Freezing one spin at a time: a lower bound for an acyclic C₁₄H₁₆ dication in the Hubbard model

The neutral parent is C₁₄H₁₆, with the SMILES [CH2]C(=C)C([CH2])=CC=CC=CC=CC=C. Its 14 carbons, numbered in that order, have one π orbital each, and the 13 bonds are 1–2–3, 4–5, 6–7–…–14, 2–4 and 4–6. The Hamiltonian is H = −t Σ hᵢⱼ + U Σ nᵢ↑nᵢ↓, where hᵢⱼ = Σσ (c†ᵢσ cⱼσ + h.c.) hops along a bond. Here t = 1 and U = 6, so energies are in units of t.

We bound E₀, the lowest energy of this finite lattice model with 12 π electrons, from below using only 14×14 matrices.

Bounds are rounded outwards (lower ones down, upper ones up), unless marked “about”. Gaps and percentages come from the printed numbers.

The Hückel levels are ±2.093, ±1.876, ±1.593, ±1.228, ±0.894, ±0.505 and 0 (twice), so 12 free electrons close a shell below a gap of 0.505. Minimizing the one-body part and the interaction separately gives about −16.38. From above, the best determinant found, with Sᶻ = 1, gives −6.011 and a matrix-product state of bond dimension 200 gives E₀ ≤ −8.067, a correlation energy of 2.056.

Every multiplet has a state with six electrons of each spin. Write H = H↑ + H↓, where H↑ has the up spins' one-body terms and half of the interaction. The down electrons don't move in H↑ (a Falicov–Kimball model), so its minimum is found by freezing them on six atoms, raising those by 3, and filling the lowest six levels. H↓ has the same minimum. There are 3,003 patterns, in 2,211 symmetry classes, and all were bounded in interval arithmetic in 0.2 s. These are the lowest eight and the highest two. A bond is cut if just one of its ends holds a frozen electron.

frozen on | equivalent patterns | bonds cut | moving electrons there | energy ≥
{1, 3, 5, 10, 12, 14} | 1 | 8 | 0.46 | −4.9354
{1, 3, 5, 8, 12, 14} | 1 | 8 | 0.47 | −4.9067
{1, 3, 5, 8, 10, 14} | 1 | 8 | 0.46 | −4.8946
{1, 3, 6, 8, 12, 14} | 1 | 9 | 0.49 | −4.8774
{1, 3, 9, 11, 12, 14} | 1 | 7 | 0.45 | −4.8717
{1, 3, 6, 10, 12, 14} | 1 | 9 | 0.49 | −4.8661
{1, 3, 6, 8, 10, 14} | 1 | 9 | 0.49 | −4.8655
{1, 3, 9, 10, 12, 14} | 1 | 7 | 0.45 | −4.8568
{2, 4, 7, 8, 11, 13} | 1 | 10 | 0.64 | −3.5603
{2, 4, 7, 9, 11, 13} | 1 | 12 | 0.78 | −3.3067

With {1, 3, 5, 10, 12, 14} frozen, the filled levels are −1.890, −1.440, −0.842, −0.645, −0.291 and 0.172, and the next is 0.935. Before rounding, the filled levels add up to the table's first energy, so E₀ ≥ 2×(−4.9354) = −9.8708. That closes 78% of the distance from −16.38 to the upper bound and leaves 88% of the correlation energy.

Nothing yet makes the frozen and the moving electrons share one density, as the two spins do at Sᶻ = 0 in any multiplet. Adding Σ wᵢ(nᵢ↑ − nᵢ↓) to H↑ and subtracting it from H↓ leaves H unchanged, and keeps the halves mirror images. A moving electron now pays wᵢ and a frozen one −wᵢ. The table gives mean densities per spin and atom for the pattern above, each rounded on its own, and tuned values of w, with w₁ = 0.

equivalent atoms | frozen | moving | trial state | w
1, 3 | 1 | 0.06 | 0.48 | 0
2 | 0 | 0.78 | 0.44 | 0.21
4 | 0 | 0.60 | 0.38 | 0.2
5 | 1 | 0.04 | 0.43 | 0.01
6 | 0 | 0.56 | 0.41 | 0.1
7 | 0 | 0.64 | 0.42 | 0.12
8 | 0 | 0.50 | 0.42 | 0.11
9 | 0 | 0.72 | 0.42 | 0.11
10 | 1 | 0.11 | 0.40 | 0.12
11 | 0 | 0.87 | 0.41 | 0.11
12 | 1 | 0.12 | 0.40 | 0.12
13 | 0 | 0.87 | 0.44 | 0.14
14 | 1 | 0.07 | 0.46 | 0.02

lowest patterns now | bonds cut | filled levels' sum ≥ | Σw over the pattern | energy ≥
{1, 2, 5, 10, 12, 13} | 7 | −3.9526 | 0.6 | −4.5526
{1, 3, 4, 5, 7, 13} | 8 | −4.0792 | 0.47 | −4.5492
{4, 5, 7, 8, 12, 13} | 6 | −3.8492 | 0.7 | −4.5492
{4, 5, 9, 10, 12, 13} | 6 | −3.8485 | 0.7 | −4.5485
{1, 2, 5, 6, 7, 9} | 7 | −3.9960 | 0.55 | −4.5460
{4, 5, 7, 8, 10, 11} | 6 | −3.8747 | 0.67 | −4.5447

So E₀ ≥ 2×(−4.5526) = −9.1052, and the gap shrinks by 42%, to 50% of the correlation energy. For other U and electron numbers N the same steps give:

U | N | a lowest pattern at w = 0 | bonds cut | E₀ ≥ | with tuned w | E₀ ≤ (determinant)
−4 | 12 | {2, 4, 7, 9, 11, 13} | 12 | −32.551 | −32.234 | −29.786
0.5 | 12 | {1, 3, 8, 10, 12, 14} | 9 | −15.364 | −15.141 | −15.047
2 | 12 | {1, 3, 5, 6, 12, 14} | 8 | −13.008 | −12.394 | −11.136
4 | 12 | {1, 3, 5, 10, 12, 14} | 8 | −11.045 | −10.273 | −7.707
8 | 12 | {1, 3, 5, 10, 12, 14} | 8 | −9.119 | −8.389 | −5.187
16 | 12 | {1, 3, 10, 11, 13, 14} | 5 | −7.784 | −7.325 | −4.267
6 | 10 | {1, 3, 5, 13, 14} | 4 | −11.880 | −10.772 | −7.548
6 | 14 | {1, 3, 4, 7, 9, 11, 13} | 13 | −6.865 | −6.865 | −4.203